Counting the levels of a power-law potential

In the continuum in three dimensions, H = −∇² + V(r) (ħ = 1, mass ½), with V(r) = r^(1/4). For E = 2.2, 2.1 and 1.9, limit the number N(ℓ) of levels below E with angular momentum ℓ, and the total Σ(2ℓ + 1)N(ℓ).

Limits and their constants are rounded outwards to the digits shown (lower ones down, upper ones up), before being turned into whole counts. The tables' limits and the percentages come from the printed numbers.

In t = ln r, N(ℓ) counts the levels of −d²/dt² − q below −λ², where λ = ℓ + ½ and q = r²(E − V). At E = 2.2, q = 2.2r² − r^(9/4), which peaks at r ≈ 15 and vanishes at 23.4. As q ≤ 52.29 ≤ 7.5², only ℓ ≤ 6 can count (Hardy). Each nodal interval needs its own share of ∫q₊^p dt, where q₊ = max(q, 0) (Bargmann for p = 1, otherwise Glaser–Martin–Grosse–Thirring):
∫q₊ dt ≈ 67.071, times 1/2, gives N ≤ 33.54/λ
∫q₊² dt ≈ 2381.5, times 3/16, gives N ≤ 446.6/λ³
∫q₊⁴ dt ≈ 4507900, times 945/8192, gives N ≤ 520100/λ⁷
∫√q₊ dt ≈ 14.119, times 2/π, gives N ≤ 8.99, as V is monotonic (Calogero–Cohn)
Solvable wells in t, with y ∝ r^b, give both limits. Morse's c + A(2y − y²) has ⌈(√A − √(λ² − c))/|b| − ½⌉ levels. Pöschl and Teller's c + Ay/(1 + y)² has ⌈(√(A + b²/4) − 2√(λ² − c))/b − ½⌉ levels. A negative count means none. Interval arithmetic proves:
(a) Aimed at ℓ = 0, y = (r/14)^(3/2) allows q ≥ −1.1 + 48(2y − y²), so N ≥ ⌈4.118 − 2√(λ² + 1.1)/3⌉.
(b) Aimed at ℓ = 4, y = (r/13)⁴ allows q ≤ 15.54 + 180y/(1 + y)², so N ≤ ⌈2.892 − √(λ² − 15.54)/2⌉ for λ² > 15.54.
(c) Aimed at ℓ = 0, y = r/14 allows q ≤ 53(2y − y²), so N ≤ ⌈6.781 − λ⌉.
The table has the three integral limits that depend on λ, which are to be rounded down, and the lettered ones, which are to be rounded up. Then come the range that all the limits prove, Calogero and Cohn's included, and the true N from a validated node count.
ℓ | p=1 | p=2 | p=4 | (a) | (b) | (c) | proved | N
0 | 67.1 | 3580 | 66600000 | 3.34 | none | 6.29 | 4–7 | 4
1 | 22.4 | 133 | 30500 | 2.89 | none | 5.29 | 3–6 | 4
2 | 13.5 | 28.6 | 853 | 2.31 | none | 4.29 | 3–5 | 3
3 | 9.59 | 10.5 | 80.9 | 1.68 | none | 3.29 | 2–4 | 2
4 | 7.46 | 4.91 | 13.92 | 1.03 | 1.81 | 2.29 | 2 | 2
5 | 6.10 | 2.69 | 3.42 | 0.38 | 0.98 | 1.29 | 1 | 1
6 | 5.16 | 1.63 | 1.07 | −0.28 | 0.31 | 0.29 | 0–1 | 0
The total, 74, is bracketed by 4 + 9 + 15 + 14 + 18 + 11 = 71 and 7 + 18 + 25 + 28 + 18 + 11 + 13 = 120. For ℓ ≤ 6, Bargmann alone allows 455, and all the integrals 199. Numerically, as λ rises from ½, N drops at λ ≈ 1.75, 3.38, 4.95 and 6.48. These have Σλ ≈ 16.56 and Σλ³ ≈ 437.4, which are 49% and 98% of their Lieb–Thirring limits, 33.54 and 446.6.

At E = 2.1, q = 2.1r² − r^(9/4), which peaks at r ≈ 12 and vanishes at 19.4. As q ≤ 34.4 ≤ 6.5², only ℓ ≤ 5 can count. The integrals are about 44.127, 1030.9, 844600 and 11.452, so N ≤ 22.07/λ, 193.3/λ³, 97440/λ⁷ and 7.30.
(a) Aimed at ℓ = 0, y = (r/12)^(3/2) allows q ≥ −0.72 + 33(2y − y²), so N ≥ ⌈3.329 − 2√(λ² + 0.72)/3⌉.
(b) Aimed at ℓ = 4, y = (r/11)⁴ allows q ≤ 11.26 + 108y/(1 + y)², so N ≤ ⌈2.146 − √(λ² − 11.26)/2⌉ for λ² > 11.26.
(c) Aimed at ℓ = 0, y = r/12 allows q ≤ 35(2y − y²), so N ≤ ⌈5.417 − λ⌉.
ℓ | p=1 | p=2 | p=4 | (a) | (b) | (c) | proved | N
0 | 44.2 | 1550 | 12500000 | 2.67 | none | 4.92 | 3–5 | 3
1 | 14.8 | 57.3 | 5710 | 2.18 | none | 3.92 | 3–4 | 3
2 | 8.83 | 12.4 | 160 | 1.56 | none | 2.92 | 2–3 | 2
3 | 6.31 | 4.51 | 15.2 | 0.92 | 1.65 | 1.92 | 1–2 | 2
4 | 4.91 | 2.13 | 2.61 | 0.27 | 0.65 | 0.92 | 1 | 1
5 | 4.02 | 1.17 | 0.65 | −0.39 | −0.03 | −0.08 | 0 | 0
The total, 45, is bracketed by 3 + 9 + 10 + 7 + 9 = 38 and 5 + 12 + 15 + 14 + 9 = 55.

At E = 1.9, q = 1.9r² − r^(9/4), which peaks at r ≈ 8.1 and vanishes at 13.0. As q ≤ 13.98 ≤ 4.5², only ℓ ≤ 3 can count. The integrals are about 17.927, 170.14, 23008 and 7.2995, so N ≤ 8.964/λ, 31.91/λ³, 2655/λ⁷ and 4.65.
(a) Aimed at ℓ = 0, y = (r/8.1)^(3/2) allows q ≥ −0.39 + 14(2y − y²), so N ≥ ⌈1.994 − 2√(λ² + 0.39)/3⌉.
(b) Aimed at ℓ = 2, y = (r/7.2)⁴ allows q ≤ 4.17 + 48y/(1 + y)², so N ≤ ⌈1.303 − √(λ² − 4.17)/2⌉ for λ² > 4.17.
(c) Aimed at ℓ = 0, y = (r/6.1)^(5/2) allows q ≤ 0.17 + 72y/(1 + y)², so N ≤ ⌈2.931 − 4√(λ² − 0.17)/5⌉.
ℓ | p=1 | p=2 | p=4 | (a) | (b) | (c) | proved | N
0 | 17.93 | 256 | 340000 | 1.46 | none | 2.71 | 2–3 | 2
1 | 5.98 | 9.46 | 156 | 0.91 | none | 1.78 | 1–2 | 1
2 | 3.59 | 2.05 | 4.35 | 0.27 | 0.59 | 0.96 | 1 | 1
3 | 2.57 | 0.75 | 0.42 | −0.38 | −0.11 | 0.16 | 0 | 0
The total, 10, is bracketed by 2 + 3 + 5 = 10 and 3 + 6 + 5 = 14.